Casimir inequalities for the spin-(½, 5/2, 5/2) Heisenberg diamond chain

Each cell n ∈ ℤ has spins aₙ, bₙ and cₙ of lengths ½, 5/2 and 5/2 (ħ = 1), and

H = Σₙ [−aₙ·bₙ − aₙ·cₙ − bₙ·aₙ₊₁ − cₙ·aₙ₊₁ + bₙ·cₙ].

Bound the ground-state energy per cell, e, in exact rationals by adding angular momenta.

Averaged over n, let x = ⟨aₙ·bₙ + aₙ·cₙ + bₙ·aₙ₊₁ + cₙ·aₙ₊₁⟩/4 and y = ⟨bₙ·cₙ⟩, so that e = −4x + y. A block here is two groups of spins, with one coupling inside each and one between them. The pairs in a group of total length A add up to [A(A + 1) − Σs(s + 1)]/2, and groups of lengths A ≥ B have a scalar product in [−B(A + 1), AB]. A block's lowest level, averaged over its images under the lattice's symmetries, is a linear inequality on the means, and a linear program combines these.

Single bonds give x ≤ 5/4 and y ≥ −35/4, so e ≥ −5 − 35/4 = −55/4 = −13.75.

Blocks of three spins:
- With b₁ + c₁ of length 0, 1, 2, 3, 4 or 5, −2 a₁·(b₁ + c₁) + b₁·c₁ is at least −35/4, −35/4, −31/4, −23/4, −11/4 or 5/4, so −4x + y ≥ −35/4 (the last optimum had −55/4).
Then e = (−4x + y) ≥ −35/4 = −8.75. An optimal point is x = 1/4, y = −31/4.

From above, take products of blocks in which two groups at full length are coupled to their least total spin. The projection theorem gives the moments, and a bond between blocks has their product. Periods of 1, 2 and 3 cells were searched.
- Single spins, repeated every cell: point a₁, b₁ up and c₁ down. Then x = (2×5/4 − 2×5/4)/4 = 0 and y = −25/4, so e ≤ −25/4 = −6.25.
- Pairs, repeated every cell: couple b₁ with c₁ to a singlet, so that ⟨b₁·c₁⟩ = −35/4; point a₁ up. Then x = 0 and y = −35/4, so e ≤ −35/4 = −8.75.

The bounds meet: e = −35/4 exactly, and the last trial state is a ground state. Every ground state has −4x + y = −35/4.

With coupling J on the y bonds, e = −4x + Jy. Other blocks then matter too:
- With b₁ + c₁ of length 0, 1, 2, 3, 4 or 5, −10 a₁·(b₁ + c₁) + b₁·c₁ is at least −35/4, −51/4, −63/4, −71/4, −75/4 or −75/4, so −20x + y ≥ −75/4.
- With b₁ + c₁ of length 0, 1, 2, 3, 4 or 5, −8 a₁·(b₁ + c₁) + b₁·c₁ is at least −35/4, −47/4, −55/4, −59/4, −59/4 or −55/4, so −16x + y ≥ −59/4.
- With b₁ + c₁ of length 0, 1, 2, 3, 4 or 5, −6 a₁·(b₁ + c₁) + b₁·c₁ is at least −35/4, −43/4, −47/4, −47/4, −43/4 or −35/4, so −12x + y ≥ −47/4.
- With b₁ + c₁ of length 0, 1, 2, 3, 4 or 5, −4 a₁·(b₁ + c₁) + b₁·c₁ is at least −35/4, −39/4, −39/4, −35/4, −27/4 or −15/4, so −8x + y ≥ −39/4.

J | optimal x, y | e ≥
0 to 1/5 | 5/4, 25/4 | −5 + (25/4)J
1/5 to 1/4 | 1, 5/4 | −4 + (5/4)J
1/4 to 1/3 | 3/4, −11/4 | −3 − (11/4)J
1/3 to 1/2 | 1/2, −23/4 | −2 − (23/4)J
1/2 to 1 | 1/4, −31/4 | −1 − (31/4)J
1 to 4 | 0, −35/4 | −(35/4)J

The trial state that gave −35/4 now has energy −(35/4)J, so it is a ground state for 1 ≤ J ≤ 4.